How small can Md³⁵⁺ be?

The mendelevium ion Md³⁵⁺ has 66 electrons and a fixed nucleus, with H = Σᵢ(−½∇ᵢ² − 101/rᵢ) + W (continuum, nonrelativistic, atomic units), where W sums 1/rᵢⱼ over 2145 pairs. What do bounds on energies prove about ⟨Σrᵢ⟩, ⟨Σrᵢ²⟩ and ⟨Σ1/rᵢ²⟩ in an exact ground state, of energy E?

Bounds are rounded outwards (lower ones down, upper ones up), as are the two percentages that pin ⟨Σ1/rᵢ²⟩. The gap and percentages come from the printed numbers.

The Hartree–Fock determinant [Kr] 4d¹⁰ 4f¹⁴ 5s² 5p⁴ ³P gives E ≤ −31464. So for an observable A and any number t, a lower bound L on H + tA gives, in the ground state, t⟨A⟩ ≥ L − E ≥ L + 31464. Smearing the 66 electrons to Gaussians of width s lowers their repulsion, and their difference from a screening charge (charges q shaped like exp(−r²/a²)) has a positive Coulomb energy. Dropping that square gives Onsager's inequality W ≥ Σᵢu(rᵢ) − D, with u(r) = maxₛ[Σq erf(r/√(a² + s²))/r − 1/(√(2π)s)] and D = ΣΣqq′/√(π(a² + a′²)). That leaves independent electrons, whose lowest levels we add up. At t = 0, (q, a) = (2.5, 0.017), (9.8, 0.056), (21.7, 0.15), (31.3, 0.32) gives D ≤ 9190.76 (the unrounded sum of self-energies near 147, 684, 1252, 1221 and cross terms near 472, 406, 276, 1499, 1065, 2169). At a few radii, with one term for each Gaussian and the smeared electron's self-energy last, adding the terms as rounded:

r | best s | u(r) | screened charge 101 − ru
0.01 | 0.011 | 129 + 192 + 163 + 110 − 36 = 558 | 95.4
0.02 | 0.013 | 102 + 185 + 162 + 110 − 31 = 528 | 90.4
0.05 | 0.022 | 49.5 + 149.0 + 155.8 + 109.2 − 18.1 = 445.4 | 78.7
0.1 | 0.035 | 25.0 + 94.8 + 139.2 + 106.3 − 11.4 = 353.9 | 65.6
0.2 | 0.058 | 12.5 + 49.0 + 100.0 + 96.3 − 6.9 = 250.9 | 50.8
0.5 | 0.15 | 5.00 + 19.60 + 43.36 + 59.76 − 2.66 = 125.06 | 38.5
1 | 0.39 | 2.50 + 9.80 + 21.68 + 31.14 − 1.02 = 64.10 | 36.9

Lower bounds on the filled levels of −½∇² − 101/r + u are 1s² −4558.63, 2s² −847.22, 2p⁶ −825.76, 3s² −253.21, 3p⁶ −242.12, 3d¹⁰ −220.89, 4s² −97.17, 4p⁶ −91.75, 4d¹⁰ −81.43, 4f¹⁴ −67.02, 5s² −49.06, 5p⁴ −46.57, so E ≥ −22716.12 − 9190.76 ≥ −31907. That gap, 443 or 1.4% of the upper bound's size, gets divided by t, so t can't be small, while a large t distorts the atom.

The virial theorem puts the kinetic energy at T ≤ 31907. Hardy's inequality gives ⟨Σ1/rᵢ²⟩ ≤ 8T ≤ 255256. Filling oscillator shells, 2 × 1.5 + 6 × 2.5 + 12 × 3.5 + 20 × 4.5 + 26 × 5.5 = 293, gives ⟨Σrᵢ²⟩ ≥ 293²/2T ≥ 1.34. Filling hydrogenic ones gives ⟨Σ1/rᵢ⟩ ≤ 2√((2/2 + 8/8 + 18/18 + 32/32 + 6/50)T) ≤ 726, so ⟨Σrᵢ⟩ ≥ 66²/726 ≥ 6.0. Adding tA to the one-electron potential, and refitting the screening, gives, around the best t:

A | t | L | ⟨A⟩
Σ1/rᵢ² | −0.015 | −32784 | ≤ 88000
Σ1/rᵢ² | −0.03 | −33795 | ≤ 77700
Σ1/rᵢ² | −0.07 | −37603 | ≤ 87700
Σ1/rᵢ² | 0.02 | −30896 | ≥ 28400
Σ1/rᵢ² | 0.05 | −29626 | ≥ 36760
Σ1/rᵢ² | 0.1 | −27947 | ≥ 35170
Σrᵢ | 150 | −29706 | ≥ 11.7
Σrᵢ | 300 | −27705 | ≥ 12.5
Σrᵢ | 700 | −23001 | ≥ 12.0
Σrᵢ² | 200 | −30954 | ≥ 2.55
Σrᵢ² | 500 | −29856 | ≥ 3.21
Σrᵢ² | 1000 | −28397 | ≥ 3.06

With the term 500r², (q, a) = (2.8, 0.018), (10.5, 0.059), (20.6, 0.16), (32.2, 0.24) gives D ≤ 10635.32 and, per electron, the lower bounds 1s² −4521.30, 2s² −810.86, 2p⁶ −789.26, 3s² −213.52, 3p⁶ −202.92, 3d¹⁰ −182.90, 4s² −35.53, 4p⁶ −31.04, 4d¹⁰ −23.27, 4f¹⁴ −14.70, 5g⁶ 58.17, so H + tA ≥ −19220.22 − 10635.32 ≥ −29856. Hence ⟨Σrᵢ²⟩ ≥ (−29856 + 31464)/500 ≥ 3.21. Compared with t = 0, this filling has 6 more in 5g, with 2 fewer in 5s and 4 fewer in 5p.

With the term 300r, (q, a) = (2.1, 0.016), (7.6, 0.047), (18.6, 0.12), (37.2, 0.24) gives D ≤ 10595.77 and, per electron, the lower bounds 1s² −4512.22, 2s² −791.79, 2p⁶ −772.02, 3s² −182.02, 3p⁶ −172.46, 3d¹⁰ −154.78, 4s² 2.72, 4p⁶ 6.95, 4d¹⁰ 14.30, 4f¹⁴ 22.71, 5s² 93.74, 5p⁴ 95.51, so H + tA ≥ −17109.14 − 10595.77 ≥ −27705. Hence ⟨Σrᵢ⟩ ≥ (−27705 + 31464)/300 ≥ 12.5.

The term −0.03/r² lowers the effective l of s states to √(¼ − 0.06) − ½ = −0.064. Then (q, a) = (2, 0.014), (7.2, 0.045), (19.6, 0.12), (36.6, 0.3) gives D ≤ 9345.89 and, per electron, the lower bounds 1s² −5263.47, 2s² −920.52, 2p⁶ −843.90, 3s² −269.45, 3p⁶ −245.34, 3d¹⁰ −221.54, 4s² −101.55, 4p⁶ −92.34, 4d¹⁰ −81.33, 4f¹⁴ −66.63, 5s² −50.44, 5p⁴ −46.66, so H + tA ≥ −24448.50 − 9345.89 ≥ −33795. Hence ⟨Σ1/rᵢ²⟩ ≤ (−33795 + 31464)/(−0.03) ≤ 77700.

For comparison, per electron in the determinant's (not canonical) orbitals:

subshell | ⟨1/r²⟩ | ⟨r⟩ | ⟨r²⟩
1s | 20214 | 0.0150 | 0.000299
2s | 2312 | 0.0623 | 0.00455
2p | 773 | 0.0525 | 0.00333
3s | 554 | 0.154 | 0.0269
3p | 186 | 0.145 | 0.0244
3d | 109 | 0.126 | 0.0183
4s | 160 | 0.319 | 0.114
4p | 53.7 | 0.317 | 0.113
4d | 30.6 | 0.309 | 0.109
4f | 19.6 | 0.287 | 0.0945
5s | 54.7 | 0.591 | 0.388
5p | 18.3 | 0.600 | 0.401
sum over all 66 | 54409 | 16.1 | 6.11

So ⟨Σ1/rᵢ²⟩, of which 1s supplies 74%, is pinned between 67% and 143% of the determinant's value. The bound on ⟨Σrᵢ⟩ reaches 78% (from T alone, 37%), and that on ⟨Σrᵢ²⟩, of which 5p supplies 26%, reaches 53% (from T alone, 22%). Neither gets an upper bound, since for t < 0 the energy is unbounded below.